Ground-state bootstrap of an anharmonic well in a magnetic field

A spinless particle of unit mass and charge moves in ℝ², with ħ = 1, in a uniform field B = 0.5 across the plane. H = ½(p − A)² + V, with A = ½B(−y, x) and
  V = −(x² + y²) + 0.25(x² + y²)² + x²y² − x².
Bound the ground energy E₀ on both sides.

Bounds, including those on V and trial energies, are rounded outwards (lower ones down, upper ones up). Widths, growth factors and percentages come from the printed numbers, and keep two significant digits.

Expanded,
  H = 0.5p_x² + 0.5p_y² − 0.25xp_y + 0.25yp_x + 0.25x⁴ + 1.5x²y² + 0.25y⁴ − 1.96875x² − 0.96875y².
Means are averaged over the symmetries (x, y) → (−x, −y); y → −y with complex conjugation. The equations of motion are
  i[H, x] = p_x + 0.25y
  i[H, y] = p_y − 0.25x
  i[H, p_x] = 0.25p_y − x³ − 3xy² + 3.9375x
  i[H, p_y] = −0.25p_x − 3x²y − y³ + 1.9375y
and stationarity gives
  O = xy: ⟨xp_y⟩ + ⟨yp_x⟩ − 0.25⟨x²⟩ + 0.25⟨y²⟩ = 0
  O = xp_x: (16⟨p_x²⟩ + 4⟨xp_y⟩ + 4⟨yp_x⟩ − 16⟨x⁴⟩ − 48⟨x²y²⟩ + 63⟨x²⟩)/16 = 0
  O = yp_y: (16⟨p_y²⟩ − 4⟨xp_y⟩ − 4⟨yp_x⟩ − 48⟨x²y²⟩ − 16⟨y⁴⟩ + 31⟨y²⟩)/16 = 0
No operator lowers the ground energy, so ⟨O†[H, O]⟩ ≥ 0:
  O = x − iy: −⟨xp_y⟩ + ⟨yp_x⟩ + 0.25⟨x²⟩ + 0.25⟨y²⟩ + 1 ≥ 0
  O = p_x + ip_y: (−4⟨p_x²⟩ − 4⟨p_y²⟩ + 16⟨x³p_y⟩ − 48⟨x²yp_x⟩ + 48⟨xy²p_y⟩ − 16⟨y³p_x⟩ − 63⟨xp_y⟩ + 31⟨yp_x⟩ + 48⟨x²⟩ + 48⟨y²⟩ − 47)/16 ≥ 0
  O = p_x − ip_y: (4⟨p_x²⟩ + 4⟨p_y²⟩ − 16⟨x³p_y⟩ + 48⟨x²yp_x⟩ − 48⟨xy²p_y⟩ + 16⟨y³p_x⟩ + 63⟨xp_y⟩ − 31⟨yp_x⟩ + 48⟨x²⟩ + 48⟨y²⟩ − 47)/16 ≥ 0
  O = p_x − ix: (−32⟨p_x²⟩ + 8⟨xp_y⟩ − 8⟨yp_x⟩ − 32⟨x⁴⟩ − 96⟨x²y²⟩ + 174⟨x²⟩ + 48⟨y²⟩ − 47)/32 ≥ 0
  O = p_y − iy: (−32⟨p_y²⟩ + 8⟨xp_y⟩ − 8⟨yp_x⟩ − 96⟨x²y²⟩ − 32⟨y⁴⟩ + 48⟨x²⟩ + 110⟨y²⟩ − 15)/32 ≥ 0
Products of x and p are Weyl-ordered.

The lowest Landau level and V ≥ −4.001, which a sum of squares proves, give E₀ ≥ −3.751. With mixed moments, H equals −3.4 + 1.008x²y² + Σ v†Gv, where the positive pivots of G's Gaussian elimination show that it is a sum of squares:
  v = (y², x², 1), G = [0.25, 0.246, −0.989375; 0.246, 0.25, −1.005875; −0.989375, −1.005875, 4.1927], pivots ≈ 0.25, 0.0079, 0.15
    v†Gv = 0.25x⁴ + 0.492x²y² + 0.25y⁴ − 2.01175x² − 1.97875y² + 4.1927
  v = (p_y, ip_x, iy, x), G = [0.5, −0.153, −0.693, −0.125; −0.153, 0.5, 0.125, 0.0997; −0.693, 0.125, 1.01, 0.162; −0.125, 0.0997, 0.162, 0.043], pivots ≈ 0.50, 0.45, 0.033, 0.0034
    v†Gv = 0.5p_x² + 0.5p_y² − 0.25xp_y + 0.25yp_x + 0.043x² + 1.01y² − 0.7927
So E₀ ≥ −3.4.

By themselves, squares O†O with O above weight 2 add nothing, since their leading terms can't cancel. They count in the rows that impose both ⟨O†O⟩ ≥ 0 and ⟨O†[H, O]⟩ ≥ 0. The weights are 1 for x and y and 2 for each momentum. The table has the least and greatest ⟨H⟩ that the constraints allow, for all O up to a weight, from exactly checked semidefinite duals. The width between them is relative to E₀ − min V ≈ 2.72.

constraints | free moments | lower | upper | width | seconds
squares only | 9 | −3.22 | none | — | 0.02
both, weight 2 | 7 | −3.22 | 0.23 | 1.3 | 0.05
both, weight 3 | 15 | −1.43 | −0.22 | 0.44 | 0.08
both, weight 4 | 24 | −1.2939 | −1.02 | 0.10 | 0.2
both, weight 5 | 39 | −1.28488 | −1.260 | 0.0091 | 0.7
both, weight 6 | 55 | −1.284401 | −1.273 | 0.0042 | 2
both, weight 7 | 79 | −1.28438984 | −1.284375 | 5.5×10⁻⁶ | 11
both, weight 8 | 104 | −1.28438972 | −1.28438971 | 3.7×10⁻⁹ | 49

A trial state with 46 oscillator states a mode gives E₀ ≤ −1.28438971. With constraints left out at weight 5, each bound's distance from the opposite end of the best interval, [−1.28438972, −1.28438971], grows by the factor in brackets:

restriction | lower | upper
momenta appear in no product | −1.55 (×540) | −0.06 (×50)
no product of two momenta | −1.2944 (×20) | −1.03 (×10)
no O above weight 2 mixes variables | −1.46 (×360) | −0.46 (×34)
⟨O†[H, O]⟩ ≥ 0 only to weight 4, stationarity kept | −1.2939 (×19) | −1.02 (×11)
⟨O†O⟩ only to weight 4 | −1.2864 (×4.1) | −1.212 (×3.0)

With ⟨H⟩ at most the trial state's energy, the constraints bound other means, beside uncertified values.

mean of | certified at weight 5 | an optimum with squares only
L = xp_y − yp_x | [0.6112, 0.6151] | 0.70
x² + y² | [3.0652, 3.0721] | 4.02
x² − y² | [2.6349, 2.6437] | 3.35
(x² + y²)² | [11.981, 12.017] | 16.13

The trial states (x + iy)ᵐ exp(−(x² + y²)/4v) have energies
  m = 0: 0.25/v − 2.9375v + 3v² ≤ −0.265 at v = 0.6
  m = 1: 0.5/v − 0.25 − 5.875v + 9v² ≤ 0.039 at v = 0.46
At B = 0, weight 5 and a trial state put the ground energy in [−1.30479, −1.30418], so the diamagnetic shift is in [0.019790, 0.020401]. Keeping the zero-field state adds B²⟨x² + y²⟩/8 ≈ 0.0952, which is 370% above the shift's upper bound. In other fields, at weight 5:

B | E₀ | ⟨xp_y − yp_x⟩
0.25 | [−1.300, −1.270] | [0.298, 0.336]
0.75 | [−1.262, −1.241] | [0.943, 1.020]
1 | [−1.232, −1.216] | [1.299, 1.373]